Ground-state energy of soft matter on a line with the dome-shaped repulsion max(0, 1 − (r/2)²)³

Identical classical particles lie on a line at mean density 1, with the pair energy v(r) = max(0, 1 − (r/2)²)³. They may coincide. Bound e₀, the infimum of the energy per particle e over all periodic configurations, with any cell and any number of particles in it.

Bounds are rounded outwards (lower ones down, upper ones up) after allowing for numerical error, which can move even a round value. Unless stated otherwise, gaps come from the printed bounds.

Poisson summation gives, for any smooth and rapidly falling radial h,
e = [ĥ(0) − h(0)]/2 + ½ Σ n (v − h)(r) + ½ Σ m ĥ(k),
where n is the mean number of partners at distance r, m ≥ 0 is the Bragg intensity at |k| > 0 (1 for each reciprocal vector of a lattice), and transforms use exp(−2πik·x). The first term is Cohn and Kumar's bound if h ≤ v and ĥ ≥ 0. Numerically v̂(0) = 1.829, and v̂ dips to −0.039 at k = 0.65, so h = v isn't allowed. The evenly spaced crystal has its first Bragg shell at 1.000, and putting that at the dip would take (1.000/0.65) = 1.5 particles per site.

The best trial crystal from a wider scan, and four of its rivals, with each pair on a site costing v(0) = 1. Both v and e use the unrounded r, and e covers all shells, with the tail bounded.
crystal | per site | first three r (n) on other sites | v(r) | e, at most
evenly spaced | 1 | 1 (2), 2 (2), 3 (2) | 0.422, 0, 0 | 0.4219
evenly spaced | 2 | 2 (4), 4 (4), 6 (4) | 0, 0, 0 | 0.501
evenly spaced | 3 | 3 (6), 6 (6), 9 (6) | 0, 0, 0 | 1.001
evenly spaced | 4 | 4 (8), 8 (8), 12 (8) | 0, 0, 0 | 1.51
evenly spaced | 5 | 5 (10), 10 (10), 15 (10) | 0, 0, 0 | 2.01
Thick alternating slabs of two crystals do better: evenly spaced with 2 per site (volume 0.85 per particle, e ≤ 0.5428) and evenly spaced with 1 per site (volume 1.08 per particle, e ≤ 0.3555). The lever rule gives them 8/23 and 15/23 of the particles, so e₀ ≤ 0.4207.

A certificate of degree 3. With x = 0.5πr² and y = πk²/0.5, the transform takes x, x², x³ times e⁻ˣ to 0.5 − y, 0.75 − 3y + y², 1.875 − 11.25y + 7.5y² − y³ times 0.5^(−1/2) e⁻ʸ. So
h = (0.999 + 0.159x + 0.43x² − 0.0925x³) e⁻ˣ has
ĥ = 0.5^(−1/2) (1.2275625 − 0.408375y − 0.26375y² + 0.0925y³) e⁻ʸ.
Interval arithmetic proves h ≤ v and ĥ ≥ 0. It's nearly tight at r = 0 (v = 1.000, h = 0.9990), r = 1.61 (v = 0.04360, h = 0.04315) and k = 0.63 (ĥ = 0.00041). With ĥ(0) = 1.7360 it gives e₀ ≥ 0.368.

Higher degrees, verified in the same way, with the best of five widths. Gaps are relative to the upper bound. The shells (uncertified) are the first with a weight over 0.001 in the relaxed optimum, the cheapest n, m ≥ 0 that obey Poisson's formula to that degree. No configuration need have them.
degree | x/πr² | r (n) | k (m) | lower bound | gap | seconds (for that width)
3 | 0.5 | 0 (0.59), 1.611 (3.34) | 0.631 (2.05) | 0.3699 | 12% | 0.03
7 | 0.5 | 0 (0.56), 1.56 (3.12), 3.125 (3.2) | 0.641 (2), 1.282 (2) | 0.3736 | 11% | 0.05
15 | 0.8 | 0 (0.56), 1.56 (3.12), 3.12 (3.12) | 0.641 (2), 1.282 (2) | 0.3736 | 11% | 0.09
Degrees 27 and 41 gave no better verified bound. So 0.3736 ≤ e₀ ≤ 0.4207.

The gap, from unrounded values, shell by shell in the best trial state (within a slab, m is multiplied by its density):
crystal, per site | shell | n or m | share of gap
evenly spaced, 2 | r = 0 | 1 | under 0.1%
evenly spaced, 2 | r = 1.7 | 4 | 1.3%
evenly spaced, 2 | k = 0.588 | 2.35 | 8.6%
evenly spaced, 2 | k = 1.176 | 2.35 | 1.1%
evenly spaced, 1 | r = 1.08 | 2 | 24.4%
evenly spaced, 1 | r = 2.16 | 2 | 8.4%
evenly spaced, 1 | k = 0.926 | 1.85 | 31.9%
evenly spaced, 1 | k = 1.852 | 1.85 | under 0.1%
The density difference between the slabs, which is intensity near k = 0, supplies 24.3%. Farther shells supply under 0.1%.

The last h also proves e₀ ≥ 0.8736ρ − 0.5 at every density ρ. If no two particles are closer than r₀, h ≤ v is only needed beyond it, and degree 41 gives e ≥ 0.3830 for r₀ = 0.3, e ≥ 0.3925 for r₀ = 0.5 and e ≥ 0.3990 for r₀ = 0.7. That isn't enough to prove that particles must cluster.

The relaxed optimum ignores that particles are indivisible. Its shells, unrounded, give the count X in a random interval of length 1.6 the variance 0.061, but an integer with that mean has at least 0.24. Averaging (X − 1)(X − 2) ≥ 0 gives Yamada's condition Σ n γ(r) ≥ 1.2, where γ is the overlap of two such windows, which ends at r = 1.6. So h + λγ ≤ v adds 0.6λ to the bound. With λ ≈ 0.32 and a new h of degree 15, 0.3844 ≤ e₀ ≤ 0.4207, which closes 23% of the gap. The first shells move to r (n) = 0 (0.46), 1.384 (2.17), 1.824 (0.98), 2.98 (2.41).